Order of two Bloch levels at k = (0, 0, 1) in a body-centred tetragonal lattice with space group I4₁/acd

A particle in the infinite continuum has H = −∇² + V, with

V = −2 C₁ + 1.5 C₂
C₁ = cos x sin y sin 2z
C₂ = sin 2x cos y sin z + sin x sin 2y cos z

The coordinates are the phases bᵢ·r of the conventional cell's reciprocal basis, so ∇² = ∂x² + ∂y² + 0.25∂z², with energies in units of ħ²b₁²/2m. Reciprocal vectors G = (h, j, l) have integer entries with h + j + l even, and |G|² = h² + j² + 0.25l².

At Bloch vector k = (0, 0, 1), sector A is odd under (x, y, z) → (x + π, −y, z) and (−y + π/2, −x + π/2, −z + π/2). Sector B is even under (x, −y, −z + π), and odd under (−x, y, z + π) and (x + π, −y, z). Bound their lowest levels, E_A and E_B, and Δ = E_B − E_A.

Bounds are rounded outwards (lower ones down, upper ones up). Percentages, and bounds on Δ for this V, come from the printed numbers.

Term by term V ≥ −(2×1 + 1.5×2) = −5, and subdividing the cell proves V ≥ v = −2.52.

Sector A has symmetrized waves of kinetic energy 1, 2, 2, …, of which 13 are needed.

function | kinetic energy t | mean square
f₁ = cos x − sin y | 1 | 1
f₂ = cos x sin 2z − sin y sin 2z | 2 | 1/2
f₃ = sin x cos y cos z − sin x cos y sin z | 2.25 | 1/4
f₄ = sin x cos y cos 3z + sin x cos y sin 3z | 4.25 | 1/4
f₅ = cos 2x sin y + cos x cos 2y | 5 | 1/2
f₆ = cos x cos 4z − sin y cos 4z | 5 | 1/2
f₇ = cos 2x sin y sin 2z + cos x cos 2y sin 2z | 6 | 1/4
f₈ = sin 2x sin 2y cos z − sin 2x sin 2y sin z | 8.25 | 1/4
f₉ = cos 2x sin y cos 4z + cos x cos 2y cos 4z | 9 | 1/4
f₁₀ = sin 3x cos y sin z + sin x cos 3y cos z | 10.25 | 1/4
f₁₁ = sin 3x cos y cos z + sin x cos 3y sin z | 10.25 | 1/4
f₁₂ = sin 2x sin 2y cos 3z + sin 2x sin 2y sin 3z | 10.25 | 1/4
f₁₃ = sin 3x cos y cos 3z − sin x cos 3y sin 3z | 12.25 | 1/4

C₁f₁ = −(1/2) f₂ + (1/2) f₇
C₂f₁ = −(1/2) f₃ + (1/2) f₈ + (1/2) f₁₀
Vf₁ = f₂ − 0.75 f₃ − f₇ + 0.75 f₈ + 0.75 f₁₀
C₁f₂ = −(1/4) f₁ + (1/4) f₅ + (1/4) f₆ − (1/4) f₉
C₂f₂ = (1/4) f₃ − (1/4) f₄ − (1/4) f₈ + (1/4) f₁₁ + (1/4) f₁₂ − (1/4) f₁₃
Vf₂ = 0.5 f₁ + 0.375 f₃ − 0.375 f₄ − 0.5 f₅ − 0.5 f₆ − 0.375 f₈ + 0.5 f₉ + 0.375 f₁₁ + 0.375 f₁₂ − 0.375 f₁₃

So f₁ has energy θ = 1, and squared couplings (after normalization) w₂ = 1²/2 = 0.5, w₃ = 0.75²/4 = 0.140625, w₇ = 1²/4 = 0.25, w₈ = 0.75²/4 = 0.140625 and w₁₀ = 0.75²/4 = 0.140625. Orthogonal to f₁ and f₂, H ≥ t + v ≥ 2 − 2.52 = −0.52. So E = −0.53 is a lower bound if the Schur complement of H − E on f₁ and f₂ is nonnegative. Each other function lowers that by at most the product of its couplings over t + v − E, which leaves [[a, b], [b, c]], with
a = 1.53 − 0.140625/0.26 − 0.25/4.01 − 0.140625/6.26 − 0.140625/8.26 ≥ 0.887
c = 1.265 − (9/256)/0.26 − (9/256)/2.26 − 0.25/3.01 − (9/256)/6.26 − 0.0625/7.01 − 0.0703125/8.26 − (9/256)/10.26 ≥ 1.004
|b| = |0.5 + 0.0703125/0.26 + 0.0703125/6.26| ≤ 0.782
As a > 0 and ac ≥ b², E_A ≥ −0.53. From above, f₁ + u f₂ has energy (1 + u + u²)/(1 + 0.5 u²), and u = −0.73 gives E_A ≤ 0.64.

Sector B starts at t = 1, 2, 2.25, …, of which 16 are needed.

function | t | mean square
g₁ = sin x | 1 | 1/2
g₂ = sin x cos 2z | 2 | 1/4
g₃ = cos x cos y sin z | 2.25 | 1/8
g₄ = sin 2y cos z | 4.25 | 1/4
g₅ = sin x cos 2y | 5 | 1/4
g₆ = sin 2x sin y sin 2z | 6 | 1/8
g₇ = sin x cos 2y cos 2z | 6 | 1/8
g₈ = sin 2y cos 3z | 6.25 | 1/4
g₉ = cos 2x sin 2y cos z | 8.25 | 1/8
g₁₀ = sin 3x | 9 | 1/2
g₁₁ = sin 3x cos 2z | 10 | 1/4
g₁₂ = cos 3x cos y sin z | 10.25 | 1/8
g₁₃ = cos 2x sin 2y cos 3z | 10.25 | 1/8
g₁₄ = sin 3x cos 2y | 13 | 1/4
g₁₅ = sin 3x cos 2y cos 2z | 14 | 1/8
g₁₆ = sin 2x sin 3y sin 2z | 14 | 1/8

C₁g₁ = (1/2) g₆
C₂g₁ = (1/2) g₃ + (1/2) g₄ − (1/2) g₉ − (1/2) g₁₂
Vg₁ = 0.75 g₃ + 0.75 g₄ − g₆ − 0.75 g₉ − 0.75 g₁₂
C₁g₃ = (1/8) g₄ − (1/8) g₈ + (1/8) g₉ − (1/8) g₁₃
C₂g₃ = (1/8) g₁ − (1/8) g₂ + (1/8) g₅ + (1/8) g₆ − (1/8) g₇ + (1/8) g₁₀ − (1/8) g₁₁ + (1/8) g₁₄ − (1/8) g₁₅ + (1/8) g₁₆
Vg₃ = 0.1875 g₁ − 0.1875 g₂ − 0.25 g₄ + 0.1875 g₅ + 0.1875 g₆ − 0.1875 g₇ + 0.25 g₈ − 0.25 g₉ + 0.1875 g₁₀ − 0.1875 g₁₁ + 0.25 g₁₃ + 0.1875 g₁₄ − 0.1875 g₁₅ + 0.1875 g₁₆

Here θ = 1, and w₃ = 0.75²/4 = 0.140625, w₄ = 0.75²/2 = 0.28125, w₆ = 1²/4 = 0.25, w₉ = 0.75²/4 = 0.140625 and w₁₂ = 0.75²/4 = 0.140625. Keeping g₁ and g₃, with E = −0.55 below 2 − 2.52:
a = 1.55 − 0.28125/2.28 − 0.25/4.03 − 0.140625/6.28 − 0.140625/8.28 ≥ 1.325
c = 0.7 − (9/512)/0.03 − 0.03125/2.28 − (9/512)/3.03 − (9/512)/4.03 − 0.03125/4.28 − 0.015625/6.28 − (9/256)/7.03 − (9/512)/8.03 − 0.015625/8.28 − (9/512)/11.03 − (9/512)/12.03 ≥ 0.068
|b| = |0.1875 + 0.09375/2.28 + 0.046875/4.03 − 0.046875/6.28| ≤ 0.233
As a > 0 and ac ≥ b², E_B ≥ −0.55. From above, g₁ + u g₃ has energy (1 + 0.375 u + 0.5625 u²)/(1 + 0.25 u²), and u = −0.55 gives E_B ≤ 0.90.

So far −1.19 ≤ Δ ≤ 1.43, which leaves the order open. Now let P project on a sector's n functions of least kinetic energy, listed above or not. Ritz's upper bound ignores the rest. Schur's lower bound keeps the couplings to them, but lowers V to −2.52 among them. Aronszajn's lowers W = V + 2.52 ≥ 0 to WP(PWP)⁻¹PW, and also bounds the second level, which Temple's inequality needs.

sector | n | Ritz (upper) | Schur | Aronszajn | Temple | (upper − best lower)/splitting | time
A | 1 | 1.00 | −0.86 | −0.64 | no bound | 570% | 4 ms
A | 3 | 0.64 | −0.51 | −0.38 | −125.81 | 355% | 4 ms
A | 8 | 0.49 | 0.35 | 0.37 | −0.06 | 42% | 5 ms
A | 19 | 0.423 | 0.393 | 0.395 | 0.249 | 9.7% | 6 ms
A | 44 | 0.40067 | 0.40028 | 0.40029 | 0.39547 | 0.13% | 9 ms
A | 100 | 0.40032814 | 0.40032731 | 0.40032732 | 0.40030711 | 0.00029% | 27 ms
B | 1 | 1.00 | −0.53 | −0.53 | no bound | 532% | 4 ms
B | 3 | 0.90 | 0.45 | 0.52 | −0.74 | 132% | 4 ms
B | 7 | 0.79 | 0.62 | 0.64 | 0.07 | 52% | 5 ms
B | 17 | 0.708 | 0.681 | 0.682 | 0.506 | 9.0% | 5 ms
B | 39 | 0.68829 | 0.68782 | 0.68782 | 0.68037 | 0.16% | 8 ms
B | 89 | 0.6878765 | 0.6878750 | 0.6878750 | 0.6878298 | 0.00052% | 51 ms

Hence 0.28754686 ≤ Δ ≤ 0.28754918, and A is lower. Among all the levels at this k (uncertified), E_A is shared by bands 3 and 4 and E_B is shared by bands 5 and 6.

First-order perturbation theory gives Δ = 0, missing the splitting. Second order gives 1 − 0.5/1 − 0.140625/1.25 − 0.25/5 − 0.140625/7.25 − 0.140625/9.25 ≈ 0.3029 for A, which is provably too low, by about 34% of |Δ|. For B it gives 1 − 0.140625/1.25 − 0.28125/3.25 − 0.25/5 − 0.140625/7.25 − 0.140625/9.25 ≈ 0.7164, which is provably too high, by about 9.9% of |Δ|.

With λV in place of V, the two unrounded second-order sums predict Δ ≈ 0.41346 λ².

λ | predicted | certified Δ
−1 | 0.413 | [0.253, 0.254]
0.25 | 0.0258 | [0.0260, 0.0261]
0.5 | 0.103 | [0.0963, 0.0964]
1 | 0.413 | [0.287, 0.288]
2 | 1.65 | [0.594, 0.595]
4 | 6.62 | [0.839, 0.840]